Torsional levels of 2-cyclopropylpyridine

Let φ be the N–C–C–H dihedral angle of 2-cyclopropylpyridine (SMILES c1ccc(C2CC2)nc1). In cm⁻¹, on 2π-periodic functions,

H = −F d²/dφ² + V, F = 0.654, V = 953 + 324 cos φ − 507 cos 2φ + 72 cos 3φ − 73 cos 4φ − 23 cos 5φ.

V was fitted to MP2/def2-TZVP energies along a relaxed scan (rms error 20 cm⁻¹), and F to the inverse reduced moment of inertia; the rounded numbers define H. Let E₀ < E₁ < … be the levels whose states are even in φ. Bound the ground level E₀ and the spacings above it, and find what they prove about the shape of 2-cyclopropylpyridine. All claims are about this model, not about experiment.

Bounds, including derived ones, the tabulated min U and any figure marked "at least", are rounded outwards (lower ones down, upper ones up). Percentages come from the printed numbers.

Between 0° and 180°, V peaks at 90° (1387.0). The well at 0° has V = 746.000 and V″ = 2799.00, so its harmonic quantum is √(2·0.654·2799.00) = 60.507 and its harmonic ground level 776.254. The well at 180° has V = 0.000 and V″ = 3593.00, so its harmonic quantum is √(2·0.654·3593.00) = 68.554 and its harmonic ground level 34.277.

For any S(φ), Barta's inequality with exp S gives E₀ ≥ min U, where U = V − 0.654(S″ + S′²). A cosine series S makes U a polynomial in cos φ, whose minimum is checked by Sturm's theorem.

S = −45.5 cos φ gives U ≈ 276.03 + 294.24 cos φ + 169.97 cos 2φ + 72.00 cos 3φ − 73.00 cos 4φ − 23.00 cos 5φ, with the minima 716 at 0°, 32.70 at 89° and 29.76 at 180°.

S = −44.334 cos φ + 1.935 cos 2φ gives a U with the minima 722 at 0°, 34.0674 at 112° and 34.0490 at 174°.

S = −37.9176384 cos φ + 4.85164495 cos 2φ + 0.58223644 cos 3φ gives a U with the minima 737 at 0°, 34.062992 at 167° and 34.062992 at 176°.

cosines in S | best min U found | distance to the upper bound 34.063001, relative to the zero-point energy 34.1 | time
1 | 29.7 | 13% | 80 ms
2 | 34.048 | 0.044% | 100 ms
3 | 34.062992 | 2.6×10⁻⁵% | 200 ms

Excited levels need another argument. Keep cos mφ for m ≤ M. Within the omitted waves H ≥ 0.654m², and only the first 5 of them couple back, so a finite matrix bounds every level from below. That floor passes E₆ only from m ≈ √(775.7/0.654) = 34.4. The upper ends are Ritz values, and the results after this table use M = 56. Rows that would repeat the one above are left out.

M | E₀ | E₆ | time
8 | [−141, 57] | [128, 1282] | 9 ms
16 | [−11, 35] | [288, 925] | 10 ms
24 | [34.0588, 34.0645] | [479, 809] | 20 ms
32 | [34.063000, 34.063002] | [699, 776] | 30 ms
40 | [34.063000, 34.063001] | [775.738692, 775.738693] | 40 ms

In this table Barta's bound with 3 cosines is passed at M = 32. The lowest harmonic level, 34.277, is too high by at least 0.21.

With E₁ in [168.5572, 168.5573], the spacing E₁ − E₀ is 134.49 to 134.50. The same truncation works in the other sector, where the bounds are subtracted before rounding. Among sin mφ, the lowest level is 67.690 to 67.691 above E₀. E₀ is about 1352.9 below the lowest peak, at 90°.

Which levels belong to the well at 0°? A Ritz vector's residual, over the certified distance to the neighbouring levels, bounds the error in any probability (Davis–Kahan), here by 3×10⁻⁶. The weights from 0° to 90°, with its symmetric images, are:

level | energy | weight
E₀ | [34.063000, 34.063001] | ≤ 0.001
E₁ | [168.5572, 168.5573] | ≤ 0.001
E₂ | [299.3947, 299.3948] | ≤ 0.001
E₃ | [426.3335, 426.3336] | ≤ 0.001
E₄ | [549.1048, 549.1049] | ≤ 0.001
E₅ | [667.4043, 667.4044] | ≤ 0.001
E₆ | [775.738692, 775.738693] | ≥ 0.999

So E₆ is the first of these levels to lie mostly in that range, and it is below the well's rim, 1387.0. That conformer of 2-cyclopropylpyridine is 741.67 to 741.68 cm⁻¹ above the ground level. Against the well at 180°, the minima alone would say 746.00, and the harmonic levels 741.98.

Gaps and ratios use the printed bounds unless stated. Intermediate decimals and uncertified values are each rounded from full precision, but the harmonic levels and the differences between wells use the printed ones.